Entropy of a lattice gas with plaquette interactions

Each site of the infinite square lattice is empty (0) or occupied (1). Every 2×2 block has Boltzmann weight 1 with no particle, one particle, just a pair along x, three particles or four particles; and is otherwise forbidden. Bound κ = lim Z^(1/N), where Z sums these weights on a rectangle of N sites with free boundaries. The entropy per site is ln κ.

Bounds are rounded outwards (lower ones down, upper ones up). Gaps and percentages come from the printed numbers.

Let λₙ and μₙ be the growth factors of Z per row on an open strip and on a cylinder, with rows of n sites along x. Building Z column by column instead uses a matrix S that is symmetric, because the weights are mirror symmetric. Rayleigh's principle for S, with half of a strip as trial vector, gives κ^(n−m) ≥ λₙ/λₘ for odd m < n, and tr Sⁿ gives κⁿ ≤ μₙ for even n (Calkin–Wilf).

Each growth factor is the top eigenvalue of a transfer matrix T. Rows equivalent under spatial symmetry or exchanging 0 with 1 form one class. Entry (i, j) sums the weights of all rows of class j that can follow one of class i. Rows that are forbidden, or that nothing can follow, are left out.

Strip of 1, on 0 alone: λ₁ = 2.
Strip of 2, on 00, 01: T = [2 2; 2 0], so λ₂ = 1 + √5 ≈ 3.2361. Closing it changes nothing, so μ₂ = λ₂.
Strip of 3, on 000, 001, 010: T = [2 4 2; 2 2 0; 2 0 0] has the characteristic factor x² − 6x + 4, so λ₃ = 3 + √5 ≈ 5.2361.
Cylinder of 3, on 000, 001: T = [2 6; 2 0], so μ₃ = 1 + √13 ≈ 4.6056.
Strip of 4, on 0000, 0001, 0010, 0011, 0101, 0110: T = [2 4 4 2 2 2; 2 2 2 2 0 0; 2 2 0 0 0 0; 2 4 0 0 0 2; 2 0 0 0 0 0; 2 0 0 2 0 0] has the characteristic factor x² − 8x − 4, so λ₄ = 4 + 2√5 ≈ 8.4721.
Cylinder of 4, on 0000, 0001, 0011, 0101: T = [2 8 4 2; 2 2 0 0; 2 0 2 0; 2 0 0 0] has the characteristic factor x³ − 4x² − 24x + 8, so μ₄ ≈ 7.1852.
Strip of 5, on 00000, 00001, 00010, 00011, 00100, 00101, 00110, 01001, 01010, 01110: T = [2 4 4 4 2 4 4 4 2 2; 2 2 2 4 2 2 2 0 0 0; 2 2 2 2 0 0 0 0 0 0; 2 4 2 2 0 0 2 2 0 2; 2 4 0 0 0 0 0 0 0 2; 2 2 0 0 0 0 0 0 0 0; 2 2 0 2 0 0 2 0 0 0; 2 0 0 2 0 0 0 0 0 0; 2 0 0 0 0 0 0 0 0 0; 2 0 0 4 2 0 0 0 0 0] has the characteristic factor x² − 14x + 4, so λ₅ = 7 + 3√5 ≈ 13.708.
Cylinder of 6, on 000000, 000001, 000011, 000101, 000111, 001001, 001011, 010101: T = [2 12 12 12 6 6 12 2; 2 6 4 2 2 0 0 0; 2 4 6 0 2 0 2 0; 2 2 0 0 0 0 0 0; 2 4 4 0 4 2 0 0; 2 0 0 0 2 0 0 0; 2 0 2 0 0 0 0 0; 2 0 0 0 0 0 0 0] maps (27, 10, 10, 4, 10, 4, 4, 3) to (480, 182, 182, 74, 182, 74, 74, 54), so 480/27 ≤ μ₆ ≤ 74/4. Numerically, μ₆ ≈ 18.106.

Each eigenvalue lies between a Rayleigh quotient and the largest ratio (Tv)ᵢ/vᵢ of a positive vector (Collatz–Wielandt), and what follows uses those enclosures unrounded, or the exact values. The table skips some odd n, takes the best m, and gives the least gap so far in ln κ over the entropy, Δ ≈ 0.481 per site.
n | m | κ ≥ | κ ≤ | gap/Δ | time
2 | 1 | 1.6180 | 1.7990 | 22% | <0.01 s
3 | 1 | 1.61803398 | – | 22% | <0.01 s
4 | 3 | 1.6180 | 1.6373 | 2.5% | <0.01 s
5 | 3 | 1.6180 | – | 2.5% | <0.01 s
6 | 5 | 1.6180 | 1.6205 | 0.32% | <0.01 s
8 | 7 | 1.61803 | 1.61838 | 0.044% | <0.01 s
10 | 9 | 1.618033 | 1.618088 | 0.0069% | <0.01 s
12 | 11 | 1.6180339 | 1.6180428 | 0.0011% | 0.04 s
14 | 13 | 1.6180339 | 1.6180355 | 0.00020% | 0.1 s
16 | 15 | 1.61803398 | 1.61803425 | 3.5×10⁻⁵% | 0.6 s

Strips and cylinders with rows along y give 1.617977 ≤ κ ≤ 1.618045 up to n = 10.

Altogether 0.48121181 ≤ ln κ ≤ 0.48121199. Averaging each interaction independently, like Pauling, gives κ ≈ 2 × 3/4 = 1.5000, whose logarithm lies 16% of Δ below the lower bound.